Casimir inequalities for a spin-(1, ½, ½) Heisenberg strip with three sites, one square and three pentagons per cell

Each cell n ∈ ℤ has spins aₙ, bₙ and cₙ of lengths 1, ½ and ½ (ħ = 1), and

H = Σₙ [3 (aₙ·cₙ + cₙ·bₙ₊₁) + 2 (aₙ·aₙ₊₁ + bₙ·bₙ₊₁ + bₙ·aₙ₊₁)].

Bound the ground-state energy per cell, e, in exact rationals by adding angular momenta.

Bounds and percentage ranges are rounded outwards (lower ends down, upper ends up), but a fraction's decimal after ≈ is rounded to the nearest. The gap and percentages come from the printed bounds.

Averaged over n, let x = ⟨aₙ·cₙ⟩, y = ⟨cₙ·bₙ₊₁⟩, z = ⟨aₙ·aₙ₊₁⟩, u = ⟨bₙ·bₙ₊₁⟩ and v = ⟨bₙ·aₙ₊₁⟩, so that e = 3x + 3y + 2z + 2u + 2v. A block here is two groups of spins, with one coupling inside each and one between them. The pairs in a group of total length A add up to [A(A + 1) − Σs(s + 1)]/2, and groups of lengths A ≥ B have a scalar product in [−B(A + 1), AB]. A block's lowest level is a linear inequality on the means, and a linear program combines these.

Single bonds give x ≥ −1, y ≥ −3/4, z ≥ −2, u ≥ −3/4 and v ≥ −1, so e ≥ −3 − 9/4 − 4 − 3/2 − 2 = −51/4 = −12.75.

Blocks of three spins:
- c₁·(a₁ + b₂) ≥ −½×(3/2 + 1), so x + y ≥ −5/4 (the last optimum had −7/4).
- a₂·(a₁ + a₃) ≥ −1×(2 + 1), so z ≥ −3/2 (was −2).
- b₁·(a₂ + b₂) ≥ −½×(3/2 + 1), so u + v ≥ −5/4 (was −7/4).
Then e = 3(x + y) + 2z + 2(u + v) ≥ −15/4 − 3 − 5/2 = −37/4 = −9.25. An optimal point is x = −1, y = −1/4, z = −3/2, u = −1/2, v = −3/4.

Blocks of four spins:
- a₂·(a₁ + c₂ + a₃) ≥ −1×(5/2 + 1), so x + 2z ≥ −7/2 (was −4).
- a₂·(a₁ + b₁ + c₂) ≥ −1×(2 + 1), so x + z + v ≥ −3 (was −13/4).
- b₂·(b₁ + c₁ + a₃) ≥ −½×(2 + 1), so y + u + v ≥ −3/2.
- b₂·(b₁ + a₃ + b₃) ≥ −½×(2 + 1), so 2u + v ≥ −3/2 (was −7/4).
Then e = (9/5)(x + y) + (4/5)(x + 2z) + (2/5)(x + z + v) + (6/5)(y + u + v) + (2/5)(2u + v) ≥ −9/4 − 14/5 − 6/5 − 9/5 − 3/5 = −173/20 = −8.65. An optimal point is x = −9/10, y = −7/20, z = −13/10, u = −7/20, v = −4/5.

Blocks of five spins:
- a₂·(a₁ + b₁ + c₂ + a₃) ≥ −1×(3 + 1), so x + 2z + v ≥ −4 (was −43/10).
- b₂·(b₁ + c₁ + a₃ + b₃) ≥ −½×(5/2 + 1), so y + 2u + v ≥ −7/4 (was −37/20).
Then e = 2(x + y) + (x + 2z + v) + (y + 2u + v) ≥ −5/2 − 4 − 7/4 = −33/4 = −8.25. An optimal point is x = −1, y = −1/4, z = −1, u = −1/4, v = −1. Such blocks of six gain nothing in x, y, z, u and v alone.

Bring in the uncoupled p = ⟨aₙ·bₙ⟩ and q = ⟨aₙ·bₙ₊₁⟩, which must cancel in the end:
- With a₁ + b₂ of length ½ or 3/2, 3 c₁·(a₁ + b₂) + a₁·b₂ is at least −9/4 − 1 = −13/4 or −15/4 + 1/2 = −13/4, so 3x + 3y + q ≥ −13/4.
- With a₂ + b₂ of length ½ or 3/2, 3 (b₁ + a₃)·(a₂ + b₂) + 5 a₂·b₂ is at least −15/4 − 5 = −35/4 or −45/4 + 5/2 = −35/4, so 3z + 3u + 6v + 5p ≥ −35/4.
- With a₁ + a₂ of length 0, 1 or 2, −2 b₂·(a₁ + a₂) + a₁·a₂ is at least 0 − 2 = −2, −1 − 1 = −2 or −2 + 1 = −1, so z − 2p − 2q ≥ −2.
- With b₁ + b₂ of length 0 or 1, −a₁·(b₁ + b₂) + b₁·b₂ is at least 0 − 3/4 = −3/4 or −1 + 1/4 = −3/4, so u − p − q ≥ −3/4.
Then e = (15/19)(3x + 3y + q) + (4/19)(x + 2z) + (8/19)(x + 2z + v) + (12/19)(y + 2u + v) + (3/19)(3z + 3u + 6v + 5p) + (5/19)(z − 2p − 2q) + (5/19)(u − p − q) ≥ −195/76 − 14/19 − 32/19 − 21/19 − 105/76 − 10/19 − 15/76 = −623/76 ≈ −8.1974. An optimal point is x = −31/38, y = −31/76, z = −51/38, u = −8/19, v = −1/2, p = −7/76, q = 8/19.

All two-group blocks of up to six among seven consecutive spins (ordered a₁, b₁, c₁, a₂, …), with 18 unknowns, give e ≥ −7.4650 from 18 inequalities, a separate certificate that is not printed. The uncoupled p and q were picked with hindsight, by trying subsets of the means in this program's certificate.

From above, take products of blocks in which two groups at full length are coupled to their least total spin. The projection theorem gives the moments, and a bond between blocks has their product. Periods of 1, 2 and 3 cells were searched.
- Single spins, repeated every two cells: point a₁, b₁, c₂ up and c₁, a₂, b₂ down. Then x = −1/2, y = 1/4, z = −1, u = −1/4 and v = −1/2, so e ≤ −17/4 = −4.25.
- Pairs, repeated every two cells: couple a₁ with c₁ to total spin ½, pointing up, so that ⟨a₁·c₁⟩ = −1, ⟨aᶻ₁⟩ = 2/3 and ⟨cᶻ₁⟩ = −1/6; likewise a₂ with c₂, pointing down; point b₁ up and b₂ down. Then x = −1, y = 1/12, z = −4/9, u = −1/4 and v = −1/3, so e ≤ −173/36 ≈ −4.8056.
- Up to five spins, repeated every three cells: couple b₁ + c₂ (spin 1) with a₂ to a singlet, so that, for example, ⟨b₁·a₂⟩ = −1; couple b₂ + c₃ + a₄ (spin 2) with a₃ + b₃ (spin 3/2) to total spin ½, pointing up, so that, for example, ⟨b₂·b₃⟩ = −3/8, ⟨a₃·a₄⟩ = −3/2, ⟨b₂·a₃⟩ = −3/4, ⟨bᶻ₂⟩ = 1/4, ⟨aᶻ₄⟩ = 1/2, ⟨aᶻ₃⟩ = −1/3 and ⟨bᶻ₃⟩ = −1/6; point c₁ down. Then x = (−1/4 − 1 − 3/4)/3 = −2/3, y = (−1/8 + 2×0)/3 = −1/24, z = (2×0 − 3/2)/3 = −1/2, u = (2×0 − 3/8)/3 = −1/8 and v = (−1 − 2×3/4)/3 = −5/6, so e ≤ −121/24 ≈ −5.0417.

Numerically, locally translation-invariant density matrices on 9 spins certify e ≥ −6.878 (0.5 s for the best cluster tried), and a matrix-product state of bond dimension 32 certifies e ≤ −6.576 (2 s). The gap between the rational bounds −7.4650 (from all two-group blocks) and −121/24 is 2.42, about 37% of |e| ≈ 6.576. By the numerical bounds, the rational lower bound's own error is 24 to 37% of that gap.

The matrix-product state has x = −0.8486, y = −0.1438, z = −0.8980, u = −0.2881, v = −0.6138, p = 0.2016 and q = 0.0564 (uncertified). Its excess over −623/76 is the sum of each inequality's slack times its multiplier:

inequality | slack | multiplier | product
3x + 3y + q ≥ −13/4 | 0.3292 | 15/19 | 0.2599
x + 2z ≥ −7/2 | 0.8554 | 4/19 | 0.1801
x + 2z + v ≥ −4 | 0.7416 | 8/19 | 0.3123
y + 2u + v ≥ −7/4 | 0.4162 | 12/19 | 0.2629
3z + 3u + 6v + 5p ≥ −35/4 | 2.5169 | 3/19 | 0.3974
z − 2p − 2q ≥ −2 | 0.5860 | 5/19 | 0.1542
u − p − q ≥ −3/4 | 0.2039 | 5/19 | 0.0537

These products, from the rounded means, add up to 1.6205.

With coupling J on the z, u and v bonds, e = 3x + 3y + Jz + Ju + Jv. Keep to coupled pairs. Other blocks then matter too:
- a₂·(a₁ + b₁ + a₃) ≥ −1×(5/2 + 1), so 2z + v ≥ −7/2.

J | optimal x, y, z, u, v | e ≥
0 to 6 | −1, −1/4, −1, −1/4, −1 | −15/4 − (9/4)J
6 to 12 | −1/2, −1/4, −5/4, −1/4, −1 | −9/4 − (5/2)J